Lower bounds from smaller clusters, for charges (−2, −2, +5, −1) of masses (3, 3, 1.5, 1) in a plane

Four point charges move in a continuous plane, with H = Σ pᵢ²/2mᵢ + Σᵢ<ⱼ qᵢqⱼ/rᵢⱼ and ħ = 1. Particles 1 to 4 have charges −2, −2, +5, −1 and masses 3, 3, 1.5, 1. E is the bottom of the spectrum, at zero total momentum, with identical particles symmetric in space. Labels such as 13 name groups of particles. Bound E by splitting H.

Bounds are rounded outwards (lower ones down, upper ones up). Gaps, and percentages of them, come from the printed numbers.

If H is split into pieces, E is at least the sum of their ground energies. An attraction −g/r with kinetic energy νk²/2, where the momentum k is conjugate to the separation, has the ground energy −2g²/ν. An isolated pair has ν = 1/mᵢ + 1/mⱼ:
attracting pairs | g | ν | energy alone
13, 23 | 10 | 1 | −200
34 | 5 | 5/3 | −30

Drop the repulsions (12, 14, 24) and divide each particle's kinetic energy equally among its attractions. Rounded down, the pairs get ν₁₃ = ν₂₃ = 5/9; ν₃₄ = 11/9, so E ≥ −2[2 × 100/(5/9) + 25/(11/9)] ≥ −761.0. Better, particle 3 gives 0.5 to 13 and 0.5 to 23. Then ν₁₃ = ν₂₃ = 2/3; ν₃₄ = 1, and E ≥ −2[2 × 100/(2/3) + 25/1] = −650.0.

At zero total momentum p₁ can be eliminated, and any combination Σcₙpₙ with cⱼ − cᵢ = 1 (and c₁ = 0) is conjugate to the separation of i and j. A semidefinite program picks
k₁₃ = 0.62p₂ + p₃ + 0.51p₄, ν₁₃ = 0.866
k₂₃ = −0.62p₂ + 0.38p₃ − 0.11p₄, ν₂₃ = 0.866
k₃₄ = −0.06p₃ + 0.94p₄, ν₃₄ = 1.24
To three decimals, Σνk² is 0.666p₂² + 0.996p₃² + 1.331p₄² + 0.666p₂·p₃ + 0.666p₂·p₄ + 0.671p₃·p₄, and twice the kinetic energy is 0.667p₂² + p₃² + 1.333p₄² + 0.667p₂·p₃ + 0.667p₂·p₄ + 0.667p₃·p₄. Unrounded, the latter minus the former is positive semidefinite. So E ≥ −2[2 × 100/0.866 + 25/1.24] ≥ −502.3.

A triple can also keep part of a repulsion. Each takes a positive part of the kinetic form, which fixes its three ν (rounded here, with their shares of the isolated values; the rest of each is spent in triples that lack that pair). Its energy is at least inf (hφ)/φ for its Hamiltonian h and any φ > 0 (Barta). Here log φ is a polynomial of 255 terms in compactified distances, and Bernstein expansions verify the infimum. With optimized shares:
123: potential −9.1/r₁₃ − 9.1/r₂₃ + 4/r₁₂, with ν₁₃ = 0.9054 (91%), ν₂₃ = 0.9054 (91%), ν₁₂ = 0.5557 (83%). Its pair 13 alone would have −182.9, and the triple is above −298.50.
134 (and likewise 234): potential −0.9/r₁₃ − 2.5/r₃₄ + 2/r₁₄, with ν₁₃ = 0.09030 (9.0%), ν₃₄ = 0.66004 (40%), ν₁₄ = 0.50900 (38%). Its pair 34 alone would have −18.94, and the triple is above −19.65.
So E ≥ −298.50 − 2 × 19.65 ≥ −337.8.

From above, 200 correlated Gaussians give E ≤ −333.7, in ball arithmetic. Relative to that energy:
pieces | E ≥ | gap | seconds
pairs, equal shares | −761.0 | 128% | –
pairs, tuned shares | −650.0 | 95% | –
pairs, mixed momenta | −502.3 | 51% | 0.03
triples | −337.8 | 1.2% | 82
Thus −337.8 ≤ E ≤ −333.7, from the row for triples. Triples close 98% of the gap that pairs leave.

The rest is uncertified. The triples' own trial energies add up to −335.1, so up to about 66% of their gap comes from bounding them, and the rest from the splitting. With the repulsions dropped, the best triples would give about −486. In the Gaussian state the repulsion is 92.4 (12) and 16.1 (14, 24), or 64% of the pairs' gap of 168.6. Each triple's mean in that state exceeds its bound. The last column is the loss, relative to |E|, of the best splitting without that triple and its copies.
triple | mean | excess, over all copies | loss without it
123 | −296.65 | 1.85 | 37%
134 (×2) | −18.57 | 2.16 | 11%

The relaxations' optimal ⟨1/r⟩, beside the Gaussian state's:
pairs | coupling | pairs' optimum | triples' optimum | Gaussians
12 | +4 | dropped | 23 | 23.1
13, 23 | −10 | 46.2 | 38 | 37.7
14, 24 | +2 | dropped | 4.6 | 4.03
34 | −5 | 16.1 | 5.8 | 4.26